A moment hierarchy for Mn₁₃ as a ring of 13 with third-neighbour bonds

All 13 sites are Mn³⁺ (s = 2). H = Σ J Sᵢ·Sⱼ over 26 bonds (model values, cm⁻¹):
J = 10 on 1–4, 1–11, 2–5, 2–12, 3–6, 3–13, 4–7, 5–8, 6–9, 7–10, 8–11, 9–12, 10–13
J = 6 on 1–2, 1–13, 2–3, 3–4, 4–5, 5–6, 6–7, 7–8, 8–9, 9–10, 10–11, 11–12, 12–13
It has 1.2×10⁹ states and 26 site symmetries. Enclose its ground-state energy E₀.

Bounds, including those in the coupled state's steps, are rounded outwards (lower ones down, upper ones up), and μ is rounded up. Gaps and percentages come from the printed bounds.

Luttinger–Tisza. The matrix J has det(x − J) = (x − 32)(x⁶ + 16x⁵ − 500x⁴ − 3904x³ + 59376x² + 219168x − 790336)². Its lowest eigenvalue is about −26.622 (2-fold), so J + μ ⪰ 0 for μ = 26.63. Then H + ½Σ μSᵢ² is a sum of squares, and E₀ ≥ −½Σ μ s(s+1) = −½(13×26.63×6) ≥ −1038.57. With s² instead, unentangled states have ⟨H⟩ ≥ −692.38.

Or split H into solvable pieces and their symmetry images, and add up the minima. S(A) sums the spins on the sites A:
  S₁·S(2,4,11,13) ≥ −2×(8 + 1) = −18 [13 images]
  2 S₁·S(2,4,11) ≥ −2×2×(6 + 1) = −28 [26 images]
Pairs in several pieces get their full J: 2×2 + 2×1 = 6 on 1–2; 4×2 + 2×1 = 10 on 1–4 (and pairs equivalent by symmetry). So E₀ ≥ −13×18 − 26×28 = −962. Luttinger–Tisza's optimum would make S₁·S(2,4,11,13) ≈ −20.6, below its minimum.

From above, couple spins of sizes a and b to c (a ⊗ b → c), step by step. In a coupled state Sᵢ acts as gᵢS(A) (projection theorem), with g = 1 at first. Joining A to B adds the energy K times the product S(A)·S(B), where K = Σ J gᵢgⱼ over the bonds between them:
  Align S(1,3,12) to 6: g = 1/3.
  Align S(4,6,8) to 6: g = 1/3.
  Align S(5,7) to 4: g = 1/2.
  Align S(9,11,13) to 6: g = 1/3.
  S(4,6,8) with S(5,7), 6 ⊗ 4 → 2: product (6 − 42 − 20)/2 = −28, K = 4×6×(1/3)×(1/2) + 2×10×(1/3)×(1/2) = 22/3, energy −616/3; g scales by (42 − 28)/6 = 7/3 and −4/3.
  S(9,11,13) with S₁₀, 6 ⊗ 2 → 4: product (20 − 42 − 6)/2 = −14, K = 2×6×(1/3) + 10×(1/3) = 22/3, energy −308/3; g scales by (42 − 14)/20 = 7/5 and −2/5.
  S(4…8) with S(9,10,11,13), 2 ⊗ 4 → 4: product (20 − 6 − 20)/2 = −3, K = 2×10×(7/15)×(7/9) + 10×(−2/3)×(−2/5) + 6×(7/15)×(7/9) = 1634/135, energy −1634/45; g scales by (6 − 3)/20 = 3/20 and 17/20.
  S₂ with S(4…11,13), 2 ⊗ 4 → 6: product (42 − 6 − 20)/2 = 8, K = 10×(−1/10) = −1, energy −8; g scales by (6 + 8)/42 = 1/3 and 2/3.
  S(1,3,12) with S(2,4…11,13), 6 ⊗ 6 → 0: product (0 − 42 − 42)/2 = −42, K = 2×6×(1/3)×(1/3) + 2×10×(7/90)×(1/3) + 3×10×(119/450)×(1/3) + 3×6×(119/450)×(1/3) + 6×(7/90)×(1/3) + 10×(1/3)×(1/3) = 4961/675, energy < −308.68.
So E₀ ≤ −616/3 − 308/3 − 1634/45 − 8 − 308.68 < −660.99, with S = 0.

Matrix-product states of spin 0 keeping 10, 30, 100 and 300 multiplets (14 s) certify E₀ ≤ −759.49, −782.92, −787.53 and −787.71. From below, minimize ⟨H⟩ over moments that obey ⟨O†O⟩ ≥ 0 for O in a growing span of operators, and two commutator conditions that any ground state meets. Quadratics are Sᵢ·Sⱼ, Sᵢ×Sⱼ and the symmetric traceless tensors SᵢᵃSⱼᵇ (also with i = j). Gaps are relative to the best trial energy, −787.71:
  the identity and the 13 spins, which is Luttinger–Tisza with the best μ (6 moments, <0.1 s): E₀ ≥ −1038.24, gap 32%
  + quadratics on the 26 bonds (67 moments, <0.1 s): E₀ ≥ −806.94, gap 2.4%
  + quadratics on 65 pairs within distance 2 (152 moments, 0.2 s): E₀ ≥ −801.25, gap 1.7%
  + quadratics on all 78 pairs (153 moments, 0.3 s): E₀ ≥ −799.33, gap 1.5%
  + ⟨[H, Sᵢ·Sⱼ×Sₖ]⟩ = 0 (153 moments, 0.2 s): E₀ ≥ −799.28, gap 1.5%
  + ⟨[O†, [H, O]]⟩ ≥ 0 (153 moments, 0.8 s): E₀ ≥ −795.87, gap 1.0%
  + Sᵢ(Sⱼ·Sₖ) and Sᵢ·Sⱼ×Sₖ on connected sites (1379 moments, 6 s): E₀ ≥ −788.29, gap 0.074%
So −60.638 ≤ E₀/13 ≤ −60.593. Entanglement gains at least −692.38 + 787.71 = 95.33 cm⁻¹, and the enclosure's width, 0.58, is 0.61% of that.

The quadratics gain 238.91 in reaching −799.33. That bound falls to −822.31 (10% of the gain lost) without Sᵢ·Sⱼ, falls to −964.07 (69% of the gain lost) without Sᵢ×Sⱼ and falls to −799.71 (under 1% of the gain lost) without the tensors.

Uncertified mean ⟨Sᵢ·Sⱼ⟩ in the last relaxation (trial state in brackets):
  distance 1: −4.22 (−4.22) on 13 pairs like 1–2, −3.53 (−3.52) on 13 pairs like 1–4
  distance 2: 3.44 (3.44) on 13 pairs like 1–3, 2.20 (2.20) on 13 pairs like 1–5, 0.50 (0.49) on 13 pairs like 1–7
  distance 3: −1.38 (−1.38) on 13 pairs like 1–6
The pieces' gap of 22% arises as the trial state's unrounded correlations give S₁·S(2,4,11,13) ≈ −15.5 against −18 and 2 S₁·S(2,4,11) ≈ −22.5 against −28.

With ⟨H⟩ at most the trial energy, quadratics and commutators certify that in any ground state ⟨Sᵢ·Sⱼ⟩, averaged over the 13 pairs like 1–4, is in [−3.7, −3.44], out of [−6, 4]. Likewise S(S+1) ≤ 3.9, so the total spin is at most 1.